Quantum Max Cut on a graph with 7 vertices and 12 edges

On 7 qubits, hᵢⱼ = (1 − SWAPᵢⱼ)/2 projects on a singlet. Bound the top eigenvalue λ of Σ hᵢⱼ over the 12 edges 1–2, 1–6, 2–3, 2–4, 2–5, 2–6, 3–4, 4–5, 4–6, 5–6, 5–7, 6–7.

Bounds are rounded outwards (lower ones down, upper ones up). Percentages come from the printed bounds, and the share of λ that the matching achieves is rounded down.

Any state's score bounds λ from below. A maximum cut, {1,2,4,7} | {3,5,6}, misses 1–2, 2–4, 5–6, and scores 9/2 as a product state. Singlets on the matching 1–2, 3–4, 5–7 leave 1/4 on the other edges, and score 3 + 9/4 = 5.25.

From above, a star of d edges has Σh ≤ (d+1)/2, so the positive parts of 2⟨h⟩ − 1 form a fractional matching. Its dual, yᵢ + yⱼ ≥ 1 with y = 1/2 on every vertex, gives λ ≤ (12 + 3.5)/2 = 7.75.

Squares of Hermitian operators are nonnegative, and expand by h² = h and {hᵢⱼ, hᵢₖ} = (hᵢⱼ + hᵢₖ − hⱼₖ)/2. Images are under (2 6)(3 7)(4 5).
  (8 − 4(h₁₂ + h₂₃ + h₂₅) − h₂₆)² = 64 − 30(h₁₂ + h₂₃ + h₂₅) − 9h₂₆ − 8(h₁₃ + h₁₅ + h₃₅) − 2(h₁₆ + h₃₆ + h₅₆), weight 4, 2 images
  (6 − 2h₂₄ − 3(h₃₄ + h₄₅ + h₄₆))² = 36 − 11h₂₄ − 15(h₃₄ + h₄₅ + h₄₆) − 3(h₂₃ + h₂₅ + h₂₆) − 4.5(h₃₅ + h₃₆ + h₅₆), weight 10, 2 images
  (3 − 2(h₁₂ + h₁₆ + h₂₆))² = 9 − 6(h₁₂ + h₁₆ + h₂₆), weight 28
  (3 − 2(h₂₃ + h₂₄ + h₃₄))² = 9 − 6(h₂₃ + h₂₄ + h₃₄), weight 25, 2 images
The weighted sum is ≥ 0, with constant 2×4×64 + 2×10×36 + 28×9 + 2×25×9 = 1934. Dropping non-edges, each coefficient of −h should reach 300:
  1–2, 1–6: 4×30 + 4×2 + 28×6 = 296, short by 4 each
  2–3, 6–7: 4×30 + 10×3 + 25×6 = 300
  2–4, 5–6: 4×2 + 10×11 + 10×4.5 + 25×6 = 313
  2–5, 4–6: 4×30 + 10×3 + 10×15 = 300
  2–6: 2×4×9 + 2×10×3 + 28×6 = 300
  3–4, 5–7: 10×15 + 25×6 = 300
  4–5: 2×10×15 = 300
Since h ≤ 1, λ ≤ (1934 + 8)/300 < 6.4734.

Diagonalization certifies 6.09162 ≤ λ ≤ 6.09163. Measured from the lower end, the stars are 27% off and these squares 6.3%. At level k of a hierarchy, a semidefinite program finds the best sum of squares of degree-k polynomials in Paulis or swaps:
  Pauli level 1 (12 moments): λ ≤ 7.9418, 30% off
  swap level 1 (69 moments): λ ≤ 6.1766, 1.4% off
  Pauli level 2 (69 moments): λ ≤ 6.1136, 0.36% off
  swap level 2 (125 moments, 0.7 s): λ ≤ 6.09163, <0.001% off

Uncertified ⟨h⟩ at swap level 1 (in brackets, the top eigenstate), for one edge of each symmetry class: 0.54 (0.46) on 1–2, 0.67 (0.74) on 2–3, 0.11 (0.07) on 2–4, 0.63 (0.61) on 2–5, 0.33 (0.42) on 2–6, 0.68 (0.64) on 3–4, 0.58 (0.64) on 4–5. The relaxation puts 7.604 on the 21 pairs within {1…7}, where a total spin ≥ 1/2 allows (7 − 1)(7 + 3)/8 = 7.5. That constraint alone gives 6.1561, closing 24% of the gap.

Total spin 7/2 scores 0. For each lower total spin S, the top eigenvalue, and its bound from swap level 1 with ⟨hS²⟩ = S(S+1)⟨h⟩ imposed:
  S = 5/2, irrep [6,1], dimension 7 − 1 = 6: x/2 ≈ 3.143, where x³ − 13x² + 50x − 49 = 0; bound 3.143
  S = 3/2, irrep [5,2], dimension 21 − 7 = 14: 5.171; bound 5.196
  S = 1/2, irrep [4,3], dimension 35 − 21 = 14: 6.092; bound 6.140
Only S = 1/2 has a bound reaching λ.

By the printed squares alone, the matching achieves 5.25/6.4734 ≥ 81.1% of λ.